A strict-correlation bound on the ground state of two electrons hopping on 10 sites of a diamond lattice

A finite lattice model has two spin-polarized electrons, at most one per site. With coordinates in units of 1/√3, the sites are A (4,2,0), B (3,1,1), C (0,0,2), D (4,0,2), E (2,2,2), F (1,1,3), G (3,3,3), H (0,2,4), J (4,2,4), K (1,3,5). The softened Coulomb pair energy 200/√(r² + 1) is rounded to w = 141, 104, 93, 79, 74, 67, 63, 59, 56 at squared distances r² = 1, 8/3, 11/3, 16/3, 19/3, 8, 9, 32/3, 35/3. A uniform field, adding 28 per unit of the first coordinate, gives the rounded site energies v = A 112, B 84, C 0, D 112, E 56, F 28, G 84, H 0, J 112, K 28. With n_i counting the particles on site i, the Hamiltonian is Ĥ = T + Σ v_i n_i + W, where W is the total repulsion and T hops with amplitude −t = −8 along the bonds AB, BD, BE, CF, EF, EG, FH, GJ, HK. E₀ is its lowest eigenvalue.

Bounds are rounded outwards (lower ones down, upper ones up). Gaps come from the printed numbers.

The pair energies are
    B  C   D   E   F   G   H   J   K
A 141 67 104 104  74  93  59  79  56
B     93 141 141 104 104  74  93  67
C         79 104 141  74 104  67  74
D            104  93  93  67 104  63
E                141 141 104 104  93
F                    104 141  93 104
G                         93 141 104
H                             79 141
J                                 93

Upper bounds. Without hopping, the best configuration (list of occupied sites) is CK, with repulsion 74 and site energy 28, so E₀ ≤ 102. A trial vector from diagonalizing 45 states gives E₀ ≤ 93.502, with ⟨n⟩ = A 5×10⁻⁸, B 5×10⁻⁶, C 0.98, D 4×10⁻⁸, E 0.0003, F 0.02, G 3×10⁻⁶, H 0.46, J 2×10⁻⁸, K 0.54. Gaps are relative to the 8.498 that hopping gains.

Lower bounds. For any potential u, Ĥ = (T + Σ (v_i + u_i) n_i) + (W − Σ u_i n_i). The first part describes free fermions, and is at least the sum of its lowest filled levels, which are rounded down here. The second is classical, and is at least its minimum over the 45 configurations.
1. Take u = 0. The filled levels sum to −5.174 − 0.857 = −6.031. The classical minimum is 56, at AK. So E₀ ≥ 49.969 (gap 512%).
2. Take u = −v, which leaves bare hopping. The filled levels sum to −17.601 − 12.270 = −29.871. The classical minimum is 74 + 28 = 102, at CK. So E₀ ≥ 72.129 (gap 252%).
3. Take the mean field of the trial occupations, Σ_{j≠i} w_ij ⟨n_j⟩, rounded and shifted: u = (34, 72, 0, 53, 112, 168, 83, 90, 63, 48). The filled levels sum to −0.328 + 72.279 = 71.951. The classical minimum is 104 − 251 = −147, at FG. So E₀ ≥ −75.049 (gap 1983%).
4. Maximize over u, which is Kohn–Sham theory with the strictly correlated functional, and round: u = (0, 28, 58, 19, 58, 88, 30, 60, 19, 30). The filled levels sum to 50.418 + 56.916 = 107.334. The classical minimum is 74 − 88 = −14, at AF (tied with 9 others). So E₀ ≥ 93.334 (gap 2.0%).

Before u is rounded, mixtures of the free ground states and of the classical minima share one density, A ≈0, B ≈0, C 0.97, D ≈0, E 0.0005, F 0.03, G ≈0, H 0.46, J ≈0, K 0.54 (uncertified). The determinant of the filled levels is itself a trial state, with energy at most 93.9. The gap of 0.168 has two sources: the trial vector lies 0.063 above step 4's sum of levels and 0.105 above its classical minimum. Five of the vector's likeliest configurations are
configuration | repulsion W | Σu | W − Σu above its minimum | probability
CK | 74 | 88 | 0 | 0.5269
CH | 104 | 118 | 0 | 0.4506
FK | 104 | 118 | 0 | 0.0100
FH | 141 | 148 | 7 | 0.0069
CF | 141 | 146 | 9 | 0.0052

Changing the hopping, with u optimized anew and each gap relative to that hopping's gain:
t | E₀ ≥, with u = 0 | E₀ ≥, best u | E₀ ≤ | gap
3 | 55.0 | 99.6270 | 99.6434 | 0.70%
8 | 49.9 | 93.334 | 93.502 | 2.0%
30 | 5.8 | 50.83 | 53.83 | 6.2%
80 | −150.7 | −116.30 | −109.25 | 3.3%
300 | −963.6 | −930.75 | −923.40 | 0.72%